Two protons and three neutrons in the 0g9/2 shell with a delta force: bounds on the lowest T = 1/2 level

Two protons and three neutrons occupy one j = 9/2 orbit, a finite basis of 20 states, as in the simplest model of ⁸⁵Mo on a ⁸⁰Zr core. In MeV,
H = −2 n₀ − 1.03 n₁ − 0.48 n₂ − 0.45 n₃ − 0.25 n₄ − 0.36 n₅ − 0.15 n₆ − 0.4 n₇ − 0.08 n₈ − 0.73 n₉,
where n_J counts the pairs of angular momentum J = 0, …, 9 (isospin 1 for even J, 0 for odd). The pair energies are those of an attractive contact force, scaled and rounded. Bound E, the lowest of the 210 levels with isospin T = 1/2 and any total spin I.

Bounds are rounded outwards (lower ones down, upper ones up), and the certificate's collected terms down. Gaps and percentages come from the printed numbers.

⟨H⟩ depends only on the mean n_J ≥ 0, so minimizing it under any conditions that every state obeys bounds E from below. There are 5·4/2 = 10 pairs, so E ≥ 10·(−2) = −20. Written as a sum over pairs, T² fixes Y = n₀ + n₂ + n₄ + n₆ + n₈ at T(T + 1)/2 + 3·5·3/8 = 6. These sum rules give −16.12, at n₀ = 6 and n₁ = 4.

The square of the rank-k multipole operator (k = 1, …, 9) can't be negative. Recoupled into pairs, it is G_k = 5 + 2 Σ R_k(J) n_J ≥ 0, with R_k(J) = −10(−1)^J{9/2 9/2 J; 9/2 9/2 k} (a 6j symbol). The isovector one (k ≥ 1) is G′_k = 15 + 2 (Σ_(J even) − 3 Σ_(J odd)) R_k(J) n_J ≥ 0. The SO(5) quasi-spin Casimir gives n₀ = [(5 − v)(21 − v)/4 + t(t + 1) − 3/4]/10 at seniority v and reduced isospin t. State counting allows (v, t) = (1, 1/2), (3, 3/2), (3, 1/2) and (5, 1/2), with n₀ = 2, 6/5, 9/10 and 0, so n₀ ≤ 2.

Of these 19 inequalities the minimum violates eight. Each step imposes the violated one that raises the bound most. Only the closest runners-up are named, and bounds come from the unrounded minima.
1. Imposing n₀ ≤ 2 gives E ≥ −10.04, at n₀ = 2, n₁ = 4 and n₂ = 4. In its place, G₅ (which was −10) would give −11.80, G₃ (which was −13) would give −12.03 and G₇ (which was −5.9) would give −13.08.
2. G₁ = 5 − (198 n₀ + 190 n₁ + 174 n₂ + 150 n₃ + 118 n₄ + 78 n₅ + 30 n₆ − 26 n₇ − 90 n₈ − 162 n₉)/99 is −13.7 there. Imposing G₁ ≥ 0 gives E ≥ −8.89, at n₀ = 2, n₁ ≈ 0.145, n₂ = 4 and n₉ ≈ 3.86. In its place, G₃ (which was −7.8) would give −8.93 and G′₉ (which was −13) would give −9.25.
3. G₉ = 5 − (92378 n₀ − 75582 n₁ + 50388 n₂ − 27132 n₃ + 11628 n₄ − 3876 n₅ + 969 n₆ − 171 n₇ + 19 n₈ − n₉)/46189 is −3.13 there. Imposing G₉ ≥ 0 gives E ≥ −8.65, at n₀ = 2, n₁ ≈ 1.16, n₂ ≈ 2.65, n₈ ≈ 1.35 and n₉ ≈ 2.84. In its place, G′₁ (which was −14) would give −8.66.
4. G₃ = 5 − (6006 n₀ + 4550 n₁ + 2093 n₂ − 555 n₃ − 2429 n₄ − 2709 n₅ − 1120 n₆ + 1568 n₇ + 2940 n₈ − 1764 n₉)/3003 is −2.3 there. Imposing G₃ ≥ 0 gives E ≥ −8.55, at n₀ = 2, n₁ ≈ 0.941, n₂ ≈ 2.30, n₆ ≈ 1.40, n₈ ≈ 0.297 and n₉ ≈ 3.06.
5. G′₁ = 15 − (198 n₀ − 570 n₁ + 174 n₂ − 450 n₃ + 118 n₄ − 234 n₅ + 30 n₆ + 78 n₇ − 90 n₈ + 486 n₉)/99 is −2.80 there. Imposing G′₁ ≥ 0 gives E ≥ −8.46, at n₀ = 2, n₁ ≈ 1.14, n₂ ≈ 1.86, n₆ ≈ 1.80, n₈ ≈ 0.342 and n₉ ≈ 2.86.
Now all 19 hold, and G₉ is no longer tight. For a certificate, subtract the conditions with rounded multipliers, collect terms, and give all 10 pairs the lowest coefficient:
H ≥ H − 1.362 (2 − n₀) − 0.1273 G₁ − 0.09137 G₃ − 0.03233 G′₁ − 0.6976 (Y − 6)
≥ −0.1167 − 0.8336 n₀ − 0.8334 n₁ − 0.8334 n₂ − 0.4210 n₃ − 0.8313 n₄ − 0.4186 n₅ − 0.8334 n₆ − 0.3603 n₇ − 0.8333 n₈ − 0.8333 n₉
≥ −0.1167 − 10·0.8336 ≥ −8.46.
Leaving out one group at a time, the linear program falls to −9.18 without the odd-rank G_k, to −9.02 without seniority and to −8.55 without the G′_k, and can spare the even-rank G_k.

Trial states in this sector bound E from above. The one of seniority 1, with n_J ≈ 2.00, 0.22, 0.45, 0.51, 0.82, 0.80, 1.18, 1.09, 1.55, 1.38, gives E ≤ −6.91. The best T = 1/2 vector in 356 determinants (20 ms), with n_J ≈ 1.88, 0.44, 0.75, 0.43, 0.91, 0.55, 1.08, 0.78, 1.37, 1.81, gives E ≤ −7.09. The best vector's excess of 1.37 MeV over −8.46 comes from the certificate's terms (multiplier times value in the unrounded state), led by 0.4733·0.776 for n₇ (27%), 0.415·0.546 for n₅ (17%), 0.03233·5.99 for G′₁ (14%), 0.4126·0.428 for n₃ (13%) and 1.362·0.118 for (2 − n₀) (12%).

For O of the form a†a†a† (T1) or a†a†a (T2), the three-body terms of O†O + OO† ≥ 0 cancel, which leaves 49 matrix conditions on the n_J, of size ≤ 10. Step 5 violates 14, above all T2 at rank 11/2 and isospin 1/2. That one implies −32 n₀ + 103 n₁ − 18 n₂ + 136 n₃ + 6 n₄ + 73 n₅ + 15 n₆ + 41 n₇ + 31 n₈ − 41 n₉ ≥ 0, where step 5 has −60, and this cut alone gives −8.35. With all 49, a minimum (uncertified) has n_J ≈ 2.00, 0.89, 1.29, 0.28, 1.18, 0.18, 0.38, 0.21, 1.15, 2.45.
conditions | E ≥ | gap | time
sum rules | −16.12 | 252% | <1 ms
linear program | −8.46 | 38% | 2 ms
+ T1 | −8.46 | 38% | 20 ms
+ T2 | −8.04 | 27% | 60 ms
Gaps to the upper bound are shares of the 3.58 MeV of binding below −3.51, the mean energy of all T = 1/2 states. So −8.04 ≤ E ≤ −7.09 MeV, with the lower bound from the T2 row, whose own certificate isn't printed.

Adding ⟨H⟩ ≤ −7.09 and extremizing each n_J encloses its mean in the true lowest state.
J | linear program | + T1, T2
0 | 1.00 to 2.00 | 1.18 to 2.00
1 | 0.00 to 2.13 | 0.00 to 1.46
2 | 0.00 to 3.55 | 0.00 to 2.62
3 | 0.00 to 2.30 | 0.00 to 1.75
4 | 0.00 to 4.28 | 0.00 to 3.19
5 | 0.00 to 1.89 | 0.00 to 1.23
6 | 0.00 to 4.40 | 0.00 to 3.66
7 | 0.00 to 2.74 | 0.00 to 2.03
8 | 0.00 to 3.61 | 0.00 to 2.52
9 | 0.83 to 3.41 | 0.98 to 2.78
An average state of this isospin has n₀ = 2/15, so the lowest one has at least 8.8 times as many J = 0 pairs.